Handy–Bessis bounds for a superconducting island with Josephson energy −30 cos φ − 6 sin 2φ

A superconducting island has H = 4n² + V in units of its charging energy e²/2C, with V = −30 cos φ − 6 sin 2φ. The phase φ has period 2π, and n = −i d/dφ counts Cooper pairs, with no cut-off. V has a local minimum of −32.1 at φ ≈ 0.324; a local maximum of 32.1 at φ ≈ 2.82. Bound the lowest level, E₀.

Bounds, including derived ones, are rounded outwards (lower ones down, upper ones up). Widths come from the printed numbers.

The lowest state has no node, so cₜ = ∫ψ cos tφ dφ and sₜ = ∫ψ sin tφ dφ are the moments of a positive measure. For a test function h, (H − E)h = R with
  R = −4h″ + (−30 cos φ − 6 sin 2φ − E)h.
At E = E₀, ∫Rψ dφ = 0. Taking h = cos tφ and sin tφ gives
  −15cₜ₊₁ + [4t² − E]cₜ − 15cₜ₋₁ − 3sₜ₊₂ + 3sₜ₋₂ = 0
  3cₜ₊₂ − 3cₜ₋₂ − 15sₜ₊₁ + [4t² − E]sₜ − 15sₜ₋₁ = 0
With c₀ = 1, in terms of E, c₁, s₁ and c₂,
  s₂ = (−E − 30c₁)/6
  c₃ = (−5E − 144c₁ − 8s₁ + 2Es₁)/6
  s₃ = (−15 + 4c₁ − Ec₁ − 3s₁ − 15c₂)/3
  c₄ = (−432 + 16E − E² + 600c₁ − 60Ec₁ − 450c₂)/18
  s₄ = (25E + 690c₁ + 40s₁ − 10Es₁ + 32c₂ − 2Ec₂)/6

Their Toeplitz matrix must be positive. Where that fails, some h has R > 0, which the integral above forbids at E₀. At E = −27,
  h = 2.8 + cos 2φ + sin 2φ
  h″ = −4 cos 2φ − 4 sin 2φ
  R = 72.6 − 99 cos φ − 15 sin φ + 43 cos 2φ + 26.2 sin 2φ − 15 cos 3φ − 15 sin 3φ + 3 cos 4φ − 3 sin 4φ
R is positive, with minimum 1.1 at φ ≈ 0.288. As h > 0 too, the local energy E + R/h exceeds E, and E₀ > −27 (Barta).
At E = −23.7,
  h = 1240 + 1360 cos φ + 260 sin φ + 700 cos 2φ + 470 sin 2φ + 150 cos 3φ + 100 sin 3φ + cos 4φ + 100 sin 4φ
  h″ = −1360 cos φ − 260 sin φ − 2800 cos 2φ − 1880 sin 2φ − 1350 cos 3φ − 900 sin 3φ − 16 cos 4φ − 1600 sin 4φ
  R = 7578 − 11108 cos φ − 3478 sin φ + 4840 cos 2φ + 5822 sin 2φ − 780 cos 3φ − 6660 sin 3φ − 752.3 cos 4φ + 5170 sin 4φ + 285 cos 5φ − 1950 sin 5φ + 300 cos 6φ − 3 sin 6φ
R is positive, with minimum 55 at φ ≈ −0.494. Also h > 0, so E₀ > −23.7.
At E = −23.1,
  h = −1030 − 1950 cos φ − 400 sin φ − 700 cos 2φ − 460 sin 2φ − 200 cos 3φ − 150 sin 3φ − cos 4φ − 100 sin 4φ
  h″ = 1950 cos φ + 400 sin φ + 2800 cos 2φ + 1840 sin 2φ + 1800 cos 3φ + 1350 sin 3φ + 16 cos 4φ + 1600 sin 4φ
  R = 6837 − 9795 cos φ + 1310 sin φ + 5180 cos 2φ − 3559 sin 2φ − 2505 cos 3φ + 5385 sin 3φ + 1532.9 cos 4φ − 4360 sin 4φ − 435 cos 5φ + 2100 sin 5φ − 300 cos 6φ + 3 sin 6φ
R is positive, with minimum 72 at φ ≈ 0.857. Here h changes sign at φ ≈ −1.68 and 2.03. Kept only where h < 0, so that hR < 0, the test function is a trial state of energy below E, so E₀ < −23.1.
The table has the best bounds found as more moments are used, each with an exactly checked h. Diagonalization guides the search for E. The interval's width is relative to the first excitation energy, E₁ − E₀ ≈ 15.7.

moments up to | matrix size | E₀ | width | seconds
harmonic 2 | 3 | [−32.2, 32.2] | 4.1 | 0.02
harmonic 4 | 5 | [−25.8, −17.1] | 0.55 | 0.02
harmonic 6 | 7 | [−23.65, −23.19] | 0.029 | 0.04
harmonic 8 | 9 | [−23.438, −23.423] | 9.6×10⁻⁴ | 0.05
harmonic 10 | 11 | [−23.43057, −23.43032] | 1.6×10⁻⁵ | 0.07
harmonic 12 | 13 | [−23.4304449, −23.4304422] | 1.7×10⁻⁷ | 0.1

Let E* be the lowest level for V = −30 cos φ − 3 sin 2φ. With test functions h,
  R = −4h″ + (−30 cos φ − 3 sin 2φ − E)h
  −15cₜ₊₁ + [4t² − E]cₜ − 15cₜ₋₁ − 1.5sₜ₊₂ + 1.5sₜ₋₂ = 0
  1.5cₜ₊₂ − 1.5cₜ₋₂ − 15sₜ₊₁ + [4t² − E]sₜ − 15sₜ₋₁ = 0
  s₂ = (−E − 30c₁)/3
  c₃ = (−10E − 297c₁ − 8s₁ + 2Es₁)/3
  s₃ = (−30 + 8c₁ − 2Ec₁ − 3s₁ − 30c₂)/3
At E = −25,
  h = 2 − 0.2 sin φ + cos 2φ + 0.4 sin 2φ
  h″ = 0.2 sin φ − 4 cos 2φ − 1.6 sin 2φ
  R = 49.4 − 74.7 cos φ − 11.8 sin φ + 41 cos 2φ + 13.4 sin 2φ − 15.3 cos 3φ − 6 sin 3φ + 0.6 cos 4φ − 1.5 sin 4φ
R is positive, with minimum 0.14 at φ ≈ 0.180. Also h > 0, so E* > −25.
At E = −16,
  h = −2 cos φ − cos 2φ − 0.3 sin 2φ
  h″ = 2 cos φ + 4 cos 2φ + 1.2 sin 2φ
  R = 30.45 − 25 cos φ + 7.5 sin φ − 2 cos 2φ − 9.6 sin 2φ + 15 cos 3φ + 7.5 sin 3φ − 0.45 cos 4φ + 1.5 sin 4φ
R is positive, with minimum 0.70 at φ ≈ 0.984. Here h changes sign at φ ≈ −1.13 and 1.25, so E* < −16.
Moments up to harmonic 12 put E* in [−22.7497074, −22.7497070], and E* − E₀ in [0.6807348, 0.6807379].